Thermal correlation of the spin-½ XY antiferromagnet in a field on the Lieb lattice with two types of bond at T = 20

The infinite Lieb lattice has sites A, B and C in each cell (x,y). With a bare letter meaning cell 0, the bonds of type 1 are the translates of A–B and A–B(−1,0); those of type 2 are the translates of A–C and A–C(0,−1). Each site has Pauli matrices X, Y, Z, and H is the sum of XᵢXⱼ + YᵢYⱼ over bonds of type 1, 2 XᵢXⱼ + 2 YᵢYⱼ over bonds of type 2 and −2 Zᵢ over sites. Bound ⟨X₁X₂⟩, where spin 1 is on A and spin 2 is on C, in any equilibrium state at temperature T = 20 that has all of H's symmetries.

Bounds are rounded outwards (lower ones down, upper ones up), unless marked "about". Gaps come from the printed numbers.

In equilibrium no local operator a can lower the free energy, which gives the energy–entropy balance ⟨a†[H,a]⟩/T ≥ ⟨a†a⟩ ln(⟨a†a⟩/⟨aa†⟩). The right side is convex, and so at least its tangent (1 + t)⟨a†a⟩ − c⟨aa†⟩ whenever c ≥ eᵗ.

Number the nearby sites 3 = B, 4 = B(−1,0), 5 = C(0,−1), 6 = A(0,1). Then [H, X₁] = −2iZ₁Y₃ − 2iZ₁Y₄ − 4iZ₁Y₂ − 4iZ₁Y₅ − 4iY₁ and [H, Z₁] = −2iY₁X₃ + 2iX₁Y₃ − 2iY₁X₄ + 2iX₁Y₄ − 4iY₁X₂ + 4iX₁Y₂ − 4iY₁X₅ + 4iX₁Y₅, and so on. Symmetry, with complex conjugation, reduces the averages needed below to m₁ = ⟨X₁X₂⟩, m₂ = ⟨Z₁Z₂⟩, m₃ = ⟨X₁X₆⟩, m₄ = ⟨X₁X₃⟩, m₅ = ⟨X₂X₃⟩ and m₆ = ⟨X₂X₅⟩. Each inequality is scaled to whole numbers.

For a lower bound:
a = X₁X₂ + Y₁Y₂ − Z₁Z₂ has ⟨a†a⟩ = 3 + 4m₁ − 2m₂, ⟨aa†⟩ = 3 + 4m₁ − 2m₂ and ⟨a†[H,a]⟩ = −32m₁ − 16m₃ − 16m₄ − 16m₅ − 16m₆, and with t = 0, c = 1 gives −2m₁ − m₃ − m₄ − m₅ − m₆ ≥ 0.
a = X₂ − X₁Z₂ − iY₁ + iZ₁Y₂ has ⟨a†a⟩ = 4 − 4m₂, ⟨aa†⟩ = 4 + 4m₂ and ⟨a†[H,a]⟩ = −32m₁ − 16m₄, and with t = 1/4, c = 9/7 gives 5 − 56m₁ + 355m₂ − 28m₄ ≥ 0.
a = Z₂ − iX₁Y₂ + iY₁X₂ − Z₁ has ⟨a†a⟩ = 4 − 8m₁ − 4m₂, ⟨aa†⟩ = 4 + 8m₁ − 4m₂ and ⟨a†[H,a]⟩ = 32 − 96m₁ − 32m₂ + 16m₃ − 16m₄ + 16m₅ + 16m₆, and with t = 1, c = 11/4 gives 23 + 166m₁ − 23m₂ + 4m₃ − 4m₄ + 4m₅ + 4m₆ ≥ 0.
Added with weights 59, 1, 15, these make 350 + 2316m₁ + 10m₂ + m₃ − 147m₄ + m₅ + m₆ ≥ 0. As no m exceeds 1 in size, m₁ ≥ −85/386, about −0.220.

For an upper bound:
a = Z₂ has ⟨a†a⟩ = 1, ⟨aa†⟩ = 1 and ⟨a†[H,a]⟩ = −16m₁, and with t = 0, c = 1 gives −m₁ ≥ 0.
So m₁ ≤ 0.

Imposing this for every a on k connected sites, at 12 equally spaced t up to ±0.55, with stationarity and positive density matrices on k + 1 sites, is a semidefinite program. Gaps are relative to the size of the last interval's midpoint, −0.0985.
k | shapes of k sites | unknown averages | m₁ ≥ | m₁ ≤ | gap | time
1 | 3 | 7 | −1.000 | 0.002 | 1017% | 0.2 s
2 | 2 | 33 | −0.128 | −0.073 | 56% | 0.3 s
3 | 5 | 139 | −0.110 | −0.087 | 23% | 5 s

At k = 3, the range is [−0.708, 0.708] without the balance inequalities, [−0.153, −0.087] with only the negative t, [−0.111, −0.073] with only the positive t, and [−0.112, −0.087] with four t up to ±0.45. Leaving out stationarity changes neither end by as much as 0.001. At other temperatures, with the t spaced to suit, it is [−0.026, −0.024] at T = 80, [−0.053, −0.047] at T = 40, [−0.237, −0.143] at T = 10 and [−0.467, −0.182] at T = 5.